Ground-state bootstrap of a loop of three Josephson junctions

Superconducting islands 1 and 2 and the ground, 0, are joined by the junctions 1–0 (area 2), 1–2 (flux phase π) and 2–0. A junction of the default area, 1, has capacitance C and Josephson energy 10, in units of e²/2C. A further capacitance C joins 1–0. H = 4nᵀc⁻¹n + V, where c is the capacitance matrix in units of C, nⱼ = −i ∂/∂φⱼ counts Cooper pairs, with no cut-off, and
  V = −20 cos φ₁ − 10 cos φ₂ + 10 cos(φ₁ − φ₂).
Bound the ground energy E₀ on both sides.

Bounds, including derived ones, are rounded outwards (lower ones down, upper ones up). Gaps and growth factors come from the printed numbers.

Here c = [4, −1; −1, 2], so the charging energy is (8n₁² + 8n₁n₂ + 16n₂²)/7. The ground state is invariant under (φ₁, φ₂) → (−φ₁, −φ₂). For an angle θ, write i[H, θ] = 2κm with [θ, m] = i, and V′ = i[m, V]. The stationarity of m sin tθ is the recursion 2κt⟨m cos tθ m⟩ = ⟨V′ sin tθ⟩ − ½κt³⟨cos tθ⟩. For instance, at t = 1:
  θ = φ₁: κ = 8/7, m = n₁ + 0.5n₂, V′ = 20 sin φ₁ + 5 sin φ₂ − 5 sin(φ₁ − φ₂)
    ⟨m cos θ m⟩ = (140 − 8⟨cos φ₁⟩ − 35⟨cos φ₂⟩ − 140⟨cos 2φ₁⟩ − 35⟨cos(φ₁ + φ₂)⟩ + 35⟨cos(φ₁ − φ₂)⟩ + 35⟨cos(2φ₁ − φ₂)⟩)/32
  θ = φ₁ − φ₂: κ = 16/7, m = 0.25n₁ − 0.75n₂, V′ = 5 sin φ₁ − 7.5 sin φ₂ − 10 sin(φ₁ − φ₂)
    ⟨m cos θ m⟩ = (−140 + 105⟨cos φ₁⟩ + 70⟨cos φ₂⟩ − 32⟨cos(φ₁ − φ₂)⟩ − 70⟨cos(2φ₁ − φ₂)⟩ − 105⟨cos(φ₁ − 2φ₂)⟩ + 140⟨cos(2φ₁ − 2φ₂)⟩)/128
  θ = φ₂: κ = 16/7, m = 0.25n₁ + n₂, V′ = 5 sin φ₁ + 10 sin φ₂ + 7.5 sin(φ₁ − φ₂)
    ⟨m cos θ m⟩ = (140 − 105⟨cos φ₁⟩ − 32⟨cos φ₂⟩ − 70⟨cos(φ₁ + φ₂)⟩ + 70⟨cos(φ₁ − φ₂)⟩ − 140⟨cos 2φ₂⟩ + 105⟨cos(φ₁ − 2φ₂)⟩)/128

For a real periodic F, H is the local energy ε = (H exp F)/exp F plus a positive form in the operators ∂ⱼ − ∂ⱼF. Take
  F = 2.8 cos φ₁ + 1.2 cos φ₂ − 1.2 cos(φ₁ − φ₂)
  ∂₁F = −2.8 sin φ₁ + 1.2 sin(φ₁ − φ₂)
  ∂₂F = −1.2 sin φ₂ − 1.2 sin(φ₁ − φ₂)
  ε = (−1360 − 2508 cos φ₁ − 934 cos φ₂ + 784 cos 2φ₁ + 336 cos(φ₁ + φ₂) + 934 cos(φ₁ − φ₂) + 288 cos 2φ₂ − 336 cos(2φ₁ − φ₂) − 432 cos(φ₁ − 2φ₂) + 288 cos(2φ₁ − 2φ₂))/175
A sum of squares proves ε ≥ −18.53, so E₀ ≥ −18.53. With more harmonics,
  F = 2.68 cos φ₁ + 0.63 cos φ₂ − 0.09 cos 2φ₁ + 0.15 cos(φ₁ + φ₂) − 0.63 cos(φ₁ − φ₂) − 0.15 cos(2φ₁ − φ₂) − 0.07 cos(φ₁ − 2φ₂)
  ε = (−90167 − 284295 cos φ₁ − 148873 cos φ₂ + 68404 cos 2φ₁ + 27015 cos(φ₁ + φ₂) + 148873 cos(φ₁ − φ₂) + 6048 cos 2φ₂ − 9873 cos 3φ₁ + 10926 cos(2φ₁ + φ₂) − 27015 cos(2φ₁ − φ₂) + 4725 cos(φ₁ + 2φ₂) − 21482 cos(φ₁ − 2φ₂) − 735 cos 3φ₂ + 324 cos 4φ₁ − 810 cos(3φ₁ + φ₂) − 10926 cos(3φ₁ − φ₂) + 900 cos(2φ₁ + 2φ₂) + 6048 cos(2φ₁ − 2φ₂) − 3087 cos(φ₁ − 3φ₂) + 810 cos(4φ₁ − φ₂) + 4725 cos(3φ₁ − 2φ₂) + 3087 cos(2φ₁ − 3φ₂) + 900 cos(4φ₁ − 2φ₂) + 735 cos(3φ₁ − 3φ₂) + 343 cos(2φ₁ − 4φ₂))/17500
Now ε ≥ −18.26, so E₀ ≥ −18.26.

At level L, an operator O combines products of up to L of V's exponentials, and of up to L − 1 with one nⱼ. Every state has ⟨O†O⟩ ≥ 0, and the ground state is stationary and has ⟨O†[H, O]⟩ ≥ 0 too. The least and greatest ⟨H⟩ that they allow bound E₀, by exactly checked semidefinite duals. The gap is from the lower bound to the best trial energy, relative to the zero-point energy, E₀ − min V ≈ 4.65.

L | operators | lower, from ⟨O†O⟩ alone | lower | upper | gap | seconds
1 | 9 | −18.85 | −18.41 | none | 0.12 | 0.05
2 | 33 | −17.886 | −17.8491 | −16.89 | 6.7×10⁻⁴ | 0.4
3 | 75 | −17.8479 | −17.846028 | −17.40 | 8.8×10⁻⁶ | 4

Trial states give E₀ ≤ −17.21 (a product state) and E₀ ≤ −17.845987 (all |nⱼ| ≤ 15). The bootstrap's upper bound can't pass about −17.46, the ground energy with n shifted by (0, 0.5), whose commutators are the same. With constraints left out at level 2:

restriction | lower | distance from the best trial energy grows by
no exponential multiplies an nⱼ | −17.901 | ×18
only multiples of one term's angle | −17.860 | ×4.5
no product of two exponentials | −17.913 | ×22
no new operator uses φ₁ | −17.880 | ×11
no new operator uses φ₁ − φ₂ | −17.892 | ×15

The constraints bound other means too. The last two columns are uncertified.

mean of | certified at level 2, with ⟨H⟩ ≤ the trial energy | an optimum of ⟨O†O⟩ ≥ 0 at level 1 | product state
cos φ₁ | [0.8502, 0.8541] | 0.82 | 0.85
cos(φ₁ − φ₂) | [−0.161, −0.107] | −0.20 | 0.046
cos φ₂ | [0.107, 0.161] | 0.20 | 0.29
n₁² | [1.332, 1.377] | 1.14 | 1.35
n₁n₂ | [−0.116, −0.072] | −0.11 | 0 within 10⁻⁴
n₂² | [0.173, 0.200] | 0.22 | 0.34

O = −sin φ₁ + sin φ₂ − sin(φ₁ − φ₂) has zero mean, ⟨O[H, O]⟩ ≤ 3.787 and ⟨O²⟩ ≥ 3.287, so E₁ − E₀ ≤ 1.153 (diagonalization gives 1.049). With a flux phase of 0 on junction 1–2 instead, level 2 and a trial state put E₀ in [−31.9840, −31.9826], lower by at least 14.1. With a flux phase of π/2 on junction 1–2 instead, level 2 and a trial state put E₀ in [−27.80191, −27.80107], lower by at least 9.95. The harmonic approximation min V + ½Σω, with min V ≈ −22.5 and ω ≈ 4.47, 6.55, gives −16.99, which is provably too high.